C₂¹¹⁺ at a bond length of 0.1, lowest σu state: a moment bootstrap for the energy, and which identities to add

An electron moves around two fixed nuclei on the z axis: A, of charge 6, at z = −0.05, and B, of charge 6, at z = 0.05. Its distances are a from A and b from B. E is the lowest level with angular momentum 0 about the z axis that is odd in z. In atomic units, without the constant Coulomb energy between A and B,
  H = −∇²/2 + V, with V = −6/a − 6/b.
A large variational calculation gives E ≈ −18.8752 (computed), and the continuum for this symmetry starts at 0. The task is to prove a lower bound without a basis set.

The configurations are |a − b| ≤ 0.1 ≤ a + b. Let c = (a² + b² − 0.01)/(2ab), the cosine of the angle between the directions to A and B. Also z = (a² − b²)/0.2. The lowest state is unique and has no nodes beyond those that its symmetry forces, so it is χ times a function of a and b that is symmetric in a and b, where χ = z. As ∇²χ = 0, ∇²(χf) = χΔf, where Δf = ∇²f + 2∇χ·∇f/χ. Then
  |∇a|² = 1, |∇b|² = 1, ∇a·∇b = c, Δa = 1/(10az) + 4/a, Δb = 4/b − 1/(10bz).

Let ψ be the lowest state, ⟨X⟩ the mean of X with weight |ψ|², and g = ∇ ln(ψ/χ). For any function f, ⟨f(H − E)⟩ = 0, which after integrating by parts reads
  ⟨f|g|²/2 + f(V − E) − Δf/4⟩ = 0.
For any vector field Y, integrating by parts gives
  ⟨Y·g + div Y/2⟩ = 0,
where div includes the weight |χ|², so that div(h∇v) = ∇h·∇v + hΔv. Here Y and ∇f must stay bounded near the charges, have no jumps, and grow at most like a power, so that no boundary term is left. The bootstrap keeps a few of these identities, forgets that they come from a wave function, and allows any probability distribution of the configuration and of g that satisfies them. The bound is the lowest energy of any allowed distribution. An identity that this distribution already satisfies can't improve it alone. One that it violates may not either, if other distributions tie with it. To prove a bound, add the identities with multipliers, so that f and Y become sums. Completing the square in g gives
  ⟨f(V − E) − Δf/4 + div Y/2 − |Y|²/(2f)⟩ ≤ 0, provided that f ≥ 0.
So if the function in these brackets is nowhere negative with E₀ in place of E, then (E − E₀)⟨f⟩ ≥ 0, and E ≥ E₀. “Proved” means that this was verified rigorously for all configurations by Bernstein subdivision. Proved bounds are rounded down, and the gaps and their percentages come from the bounds and E as printed. Limits are for ε → 0⁺, and a vanishing probability can still add to a mean that is large there. The distributions are rounded, so they meet even the kept identities only to within about 3% of their terms.

Each round scans a list of 16 simple identities for single additions, taking each f with its matching Y. It also looks for groups, by adding all the identities up to some degree and, if they gain, dropping the least useful in turn. It sets aside additions that gain too little, are numerically doubtful, or would bring more than 6 new identities or 17 in all. Of the rest it keeps the one with the largest estimate of ln(old gap/new gap)/(n + 1), even if another has a better bound. Here n is the number of identities added, and the gap is to the computed E. Any other additions shown are picked afterwards, and only if their bounds are worse and don't nearly tie. The tests on the distributions also come afterwards, and play no part in the choice.

Start with (1) and (2):
  (1) f = 1: ⟨|g|²⟩/2 − 6⟨1/a⟩ − 6⟨1/b⟩ − E = 0.
  (2) Y = ∇a + ∇b: ⟨∇a·g⟩ + ⟨∇b·g⟩ + ⟨1/(az)⟩/20 − ⟨1/(bz)⟩/20 + 2⟨1/a⟩ + 2⟨1/b⟩ = 0.
With f = 1 and Y = 6∇a + 6∇b, E ≥ −72 is proved, which leaves a gap of 53 to the computed E.
The allowed distribution with the lowest energy is about this one (computed), which no wave function has:
  probability 1 at a = 1/ε + 0.1, b = 1/ε (far away, on the axis, on the side of B), with g = −6∇a − 6∇b
  probability 24ε at a = 0.1 + ε, b = ε (at B), with g = −6∇a − 6∇b

Round 1. Some of the candidate identities, tested on this distribution with E = −72:
  (3) f = ab: ⟨ab|g|²⟩/2 + ⟨a/(bz)⟩/40 − ⟨b/(az)⟩/40 − ⟨a/b⟩ − ⟨b/a⟩ − 6⟨a⟩ − 6⟨b⟩ − ⟨c⟩/2 − E⟨ab⟩ = 0.
    Here the left side tends to +∞.
  (4) Y = ab∇a + ab∇b: ⟨ab∇a·g⟩ + ⟨ab∇b·g⟩ − ⟨a/z⟩/20 + ⟨b/z⟩/20 + ⟨a(5 + c)⟩/2 + ⟨b(5 + c)⟩/2 = 0.
    Here the left side tends to −∞.
  (5) f = a + b: ⟨(a + b)|g|²⟩/2 − ⟨1/(az)⟩/40 + ⟨1/(bz)⟩/40 − ⟨1/a⟩ − ⟨1/b⟩ − 12 − 6⟨a/b⟩ − 6⟨b/a⟩ − E⟨a + b⟩ = 0.
    Here the left side tends to +∞.
Adding identities to those kept so far would give (computed):
  (3) and (4): E ≥ −26
  (5): E ≥ −24
Keep (5). With f = 1 + 1.5a + 1.5b and Y = 7.7∇a + 7.7∇b, E ≥ −24.6 is proved, which leaves a gap of 5.7.
The allowed distribution with the lowest energy is about this one (computed), which no wave function has:
  probability 1 at a = 0.35, b = 0.25 (on the axis, on the side of B), with g = −4.05∇a − 4.05∇b
  probability 2.7ε at a = 0.1 + ε, b = ε (at B), with g = −6.7∇a − 6.7∇b

Round 2. Some of the candidate identities, tested on this distribution with E = −24.6:
  (6) f = a² + b²: ⟨(a² + b²)|g|²⟩/2 − 5 − 6⟨a²/b⟩ − 6⟨a⟩ − 6⟨b²/a⟩ − 6⟨b⟩ − E⟨a² + b²⟩ = 0.
    Here the left side is 6.07 − 5.00 − 3.10 − 2.10 − 1.07 − 1.50 + 4.55 ≈ −2.15.
  (7) f = a³ + b³: ⟨(a³ + b³)|g|²⟩/2 − 3⟨a/z⟩/40 + 3⟨b/z⟩/40 − 9⟨a⟩/2 − 9⟨b⟩/2 − 6⟨a³/b⟩ − 6⟨a²⟩ − 6⟨b³/a⟩ − 6⟨b²⟩ − E⟨a³ + b³⟩ = 0.
    Here the left side is 1.92 − 0.09 + 0.06 − 1.58 − 1.13 − 1.05 − 0.74 − 0.27 − 0.38 + 1.44 ≈ −1.82.
  (8) Y = a∇b + b∇a: ⟨b∇a·g⟩ + ⟨a∇b·g⟩ − ⟨a/(bz)⟩/20 + ⟨b/(az)⟩/20 + 2⟨a/b⟩ + 2⟨b/a⟩ + ⟨c⟩ = 0.
    Here the left side is −2.03 − 2.84 − 0.50 + 0.12 + 3.34 + 1.43 + 1.00 ≈ 0.52.
  (9) Y = a∇a + b∇b: ⟨a∇a·g⟩ + ⟨b∇b·g⟩ + 5 = 0.
    Here the left side is −2.84 − 2.03 + 5.00 ≈ 0.13.
Adding identities to those kept so far would give (computed):
  (6) and (7): E ≥ −20.9
  (8): E ≥ −23.1
  (9): E ≥ −24.1
Keep (6) and (7). Leaving one of them out would give, for example (computed):
  (6) alone: no gain (meaning under about 1% of what is left to gain)
  (7) alone: no gain
With f = 1 + 8.22a + 8.22b − 15a² − 15b² + 10a³ + 10b³ and Y = 14.21∇a + 14.21∇b, E ≥ −21 is proved, which leaves a gap of 2.1.
The allowed distribution with the lowest energy is about this one (computed), which no wave function has:
  probability 0.72 at a = 0.29, b = 0.19 (on the axis, on the side of B), with g = −4.11∇a − 4.11∇b
  probability 0.28 at a = 0.68, b = 0.58 (on the axis, on the side of B), with g = −3.18∇a − 3.18∇b
  probability 1.3ε at a = 0.1 + ε, b = ε (at B), with g = −8.45∇a − 8.45∇b

Round 3. Some of the candidate identities, tested on this distribution with E = −21:
  (8) as above.
    Here the left side is −2.16 − 2.93 − 0.39 + 0.12 + 3.11 + 1.42 + 1.00 ≈ 0.17.
  (3) as above.
    Here the left side is 3.57 + 0.19 − 0.06 − 1.56 − 0.71 − 2.40 − 1.80 − 0.50 + 3.15 ≈ −0.12.
  (4) as above.
    Here the left side is −1.03 − 1.03 − 0.06 + 0.04 + 1.20 + 0.90 ≈ 0.02.
Adding identities to those kept so far would give (computed):
  (8): E ≥ −20.28
  (3) and (4): E ≥ −20.38
Keep (8). With f = 1 + 11.3a + 11.3b − 15a² − 15b² + 10a³ + 10b³ and Y = (15.76 + 20b)∇a + (15.76 + 20a)∇b, E ≥ −20.32 is proved, which leaves a gap of 1.4.
One more round was tried, but did not end in a better proved bound.

With 6 identities, the gap is 2.7% of the first one, and 7.7% of the binding energy.